An exciton in a square quantum well

An electron and a hole with m_h/m_e = 3 lie between hard walls at z = 0 and 0.125. With p their relative momentum in the plane and r their distance, H = ½p² − 0.375∂²/∂z_e² − 0.125∂²/∂z_h² − 1/r, in effective atomic units. In the continuum, enclose E, the lowest level with L_z = 0 that is even about the midplane, measured from 32π².

Bounds are rounded outwards (lower ones down, upper ones up), with the costs Δ rounded down, and θ and the lowest K up. Percentages come from the printed bounds, and the one after “at most” is rounded up.

With ρ the distance in the plane, 1/r ≤ 1/ρ gives the two-dimensional level n = 1/2, E ≥ −2.

Subband n is sin(nπz/0.125). The next six pairs of electron and hole subbands of even parity, (1, 3), (2, 2), (1, 5), (2, 4), (3, 1) and (3, 3), cost 2, 3, 6, 6, 6 and 8 times 32π² more than the lowest, or at least Δ = 631, 947, 1894, 1894, 1894 and 2526. Hydrogen's ground state gives ⟨1/r⟩ ≤ √(2⟨K⟩) for the whole kinetic energy K. The ratio of that bound to K's excess over the threshold falls as K grows. So in the higher subbands it is greatest at their lowest K, about 948, where it's √1896/631 ≤ θ = 0.07. So 0.93Δ is left after the attraction. Let V(ρ) be the elements of 1/r from the lowest subband, with V₁ the diagonal one. Keeping that subband alone, the planar well of depth V₁ bounds E from above. Completing a square with each higher subband's remaining cost gives the deeper well W = V₁ + ΣV²/(0.93Δ), which bounds it from below. The table shows three of the V. Its W sums five, unrounded, and charges the rest of the variance to the sixth Δ.
ρ | 1/ρ | V₁ | V to (1, 3) | V to (2, 2) | V to (1, 5) | variance of 1/r | W | 0.98/ρ + 0.05
0.005 | 200 | 64.1 | −13 | 26 | −0.28 | 2600 | 66.0 | 196
0.009 | 111 | 50.6 | −9.1 | 17 | −0.26 | 870 | 51.3 | 109
0.02 | 50.0 | 33.4 | −4.3 | 7.8 | −0.22 | 130 | 33.5 | 49.1
0.03 | 33.3 | 25.7 | −2.5 | 4.5 | −0.18 | 38 | 25.7 | 32.7
0.06 | 16.7 | 15.1 | −0.72 | 1.3 | −0.082 | 2.7 | 15.1 | 16.4
0.1 | 10.0 | 9.57 | −0.22 | 0.38 | −0.032 | 0.25 | 9.57 | 9.85
0.2 | 5.00 | 4.94 | −0.034 | 0.058 | −0.0059 | 0.0058 | 4.94 | 4.95
0.4 | 2.50 | 2.49 | −0.0045 | 0.0078 | −8.2e-4 | 1.0e-4 | 2.49 | 2.50
0.7 | 1.43 | 1.43 | −8.6e-4 | 0.0015 | −1.6e-4 | 3.7e-6 | 1.43 | 1.45
1 | 1.00 | 0.999 | −3.0e-4 | 5.1e-4 | −5.5e-5 | 4.4e-7 | 0.999 | 1.03
The last column is proved to exceed W, so E ≥ −0.05 − 0.98²/(2·0.5²) ≥ −1.98. The mean squared separation along z is (1/64)·(1/6 − 1/π²) ≈ 0.001021, so far out V₁ ≈ 1/ρ − 5.11e-4/ρ³.

Fine staircases put V₁'s level between −1.71875 and −1.71660, so E ≤ −1.71660. All the V² add up to the variance of 1/r in the lowest subband, so W's sum can stop after a few terms, with the remainder charged to the next Δ:
terms | next Δ | lower | gap/binding | seconds
0 | 631 | −1.72293 | 0.37% | 0.7
1 | 947 | −1.72165 | 0.29% | 0.7
2 | 1894 | −1.72076 | 0.24% | 0.6
3 | 1894 | −1.72076 | 0.24% | 0.7
5 | 2526 | −1.72057 | 0.23% | 0.7
So one subband misses at most 0.24% of the binding energy, which is taken at the upper bound. The staircases' own error is 54% of the last gap.

The one-subband state has ⟨ρ⟩ ≈ 0.561 and ⟨V₁⟩ ≈ 3.22, and ⟨V²⟩/Δ is 0.20/631 ≈ 3.2e-4 for (1, 3), 0.69/947 ≈ 7.3e-4 for (2, 2), 5.4e-4/1894 ≈ 2.9e-7 for (1, 5), 0.067/1894 ≈ 3.5e-5 for (2, 4) and 0.20/1894 ≈ 1.1e-4 for (3, 1) (uncertified).

Scaling the width, with each E measured from its own subband:
width | θ | lower | upper | gap/binding
0.0375 | 0.021 | −1.89552 | −1.89412 | 0.074%
0.075 | 0.042 | −1.81206 | −1.80968 | 0.13%
0.1 | 0.056 | −1.76401 | −1.76087 | 0.18%
0.125 | 0.07 | −1.72057 | −1.71660 | 0.23%
0.15 | 0.083 | −1.68094 | −1.67606 | 0.29%